Rydberg blockade on a 14-site fragment of the simple cubic lattice, at detuning Δ = 6

Among 14 atoms, the blockaded pairs are 1–2, 1–3, 2–4, 2–8, 3–4, 3–10, 4–5, 4–6, 4–11, 5–7, 5–12, 6–7, 6–14, 8–9, 8–11, 9–12, 10–11, 10–13, 11–12, 11–14, 13–14. No such pair may be doubly excited. In units of half the Rabi frequency, H = −Σ σˣᵢ − Δk on the allowed configurations, where k counts excited atoms and Δ = 6. Bound the lowest energy E₀.

Bounds, including those on Hψ/ψ, ⟨k⟩ and the cliques' levels, are rounded outwards (lower ones down, upper ones up). Widths come from the printed bounds.

Keeping the blockade only inside the cliques {1,3}, {2,8}, {4,5}, {6,7}, {9,12}, {10,11}, {13,14} enlarges the space, which can only lower the energy. Each clique is then a superatom whose drive grows as √size, with lowest level −(6 + √(36 + 4×2))/2 > −6.317, so E₀ ≥ −7×6.317 = −44.219.

Off-diagonal elements are ≤ 0, so E₀ ≥ min Hψ/ψ for any ψ > 0 (Barta). The N(k) configurations with k excitations leave at most F(k) atoms free to be excited. Take ψ = 3.1ᵏ. Then Hψ/ψ (last column) is lowest for an excited set that leaves the most free:
k | N | such a set | its free atoms | F | −k/3.1 − 6k − 3.1F ≥
0 | 1 | {} | {1…14} | 14 | −43.4
1 | 14 | {1} | {4…14} | 11 | −40.43
2 | 70 | {1,7} | {4,8…14} | 8 | −37.45
3 | 160 | {1,4,7} | {8,9,10,12,13,14} | 6 | −37.57
4 | 173 | {1,4,7,8} | {10,12,13,14} | 4 | −37.7
5 | 84 | {1,4,7,8,12} | {10,13,14} | 3 | −40.92
6 | 18 | {1,4,7,8,10,12} | {14} | 1 | −41.04
7 | 2 | {1,4,7,8,10,12,14} | {} | 0 | −44.26
So this ψ gives E₀ ≥ −44.26. From above, ψ = 8.2ᵏ weights the rows by N×67.24ᵏ, mostly k = 6 (11.7%) and k = 7 (87.5%). The unrounded weights give ⟨k⟩ ≥ 6.8659, so E₀ ≤ −(6 + 2/8.2)⟨k⟩ ≤ −42.87.

Now let ψ be any function of k. Barta gives E₀ ≥ −43.23 if every ratio r(k) = ψ(k+1)/ψ(k) has F(k)r(k) ≤ 43.23 − 6k − k/r(k−1). Rounding each down:
  r(0) = 43.23/14 → 3.087
  r(1) = (43.23 − 6 − 1/3.087)/11 → 3.355
  r(2) = (43.23 − 12 − 2/3.355)/8 → 3.829
  r(3) = (43.23 − 18 − 3/3.829)/6 → 4.074
  r(4) = (43.23 − 24 − 4/4.074)/4 → 4.562
  r(5) = (43.23 − 30 − 5/4.562)/3 → 4.044
  r(6) = (43.23 − 36 − 6/4.044)/1 → 5.746
and finally 43.23 − 42 − 7/5.746 ≈ 0.012 ≥ 0. This is a tridiagonal eigenproblem with squared off-diagonals (k+1)F(k) = 14, 22, 24, 24, 20, 18, 7. Rayleigh's upper bound replaces F(k) by its mean (k+1)N(k+1)/N(k), giving 14, 2²×70/14 ≈ 20.0, 3²×160/70 ≈ 20.6, 4²×173/160 ≈ 17.3, 5²×84/173 ≈ 12.1, 6²×18/84 ≈ 7.71, 7²×2/18 ≈ 5.44.

Barta's and Rayleigh's bounds, each optimized separately, with parameters counted after symmetry and widths relative to the 1.1361 that driving provably gains below −42:
  ψ(k), from the two tridiagonal eigenvalues (7 parameters): [−43.2205, −42.8724], 31%
  a factor per excited atom (3 parameters): [−44.2164, −42.9658], 110%
  × a function of k (9 parameters): [−43.2205, −42.9733], 22%
  × a factor per free atom (12 parameters): [−43.1422, −43.1323], 0.87%
  × second-neighbour pair factors (17 parameters): [−43.1396, −43.1324], 0.63%
  eigenvector (all 522 configurations): [−43.1362, −43.1361]

Eigenvectors also give E₀ ≥ −41.433 at Δ = 5.75 and −44.8429 at 6.25. By concavity in Δ, the ground state's ⟨k⟩ lies between 4(43.1361 − 41.433) = 6.8124 and 4(44.8429 − 43.1361) = 6.8272. So a measurement finds one of the 2 maximum independent sets with probability ≥ ⟨k⟩ − 6 ≥ 0.8124 (numerically 0.83).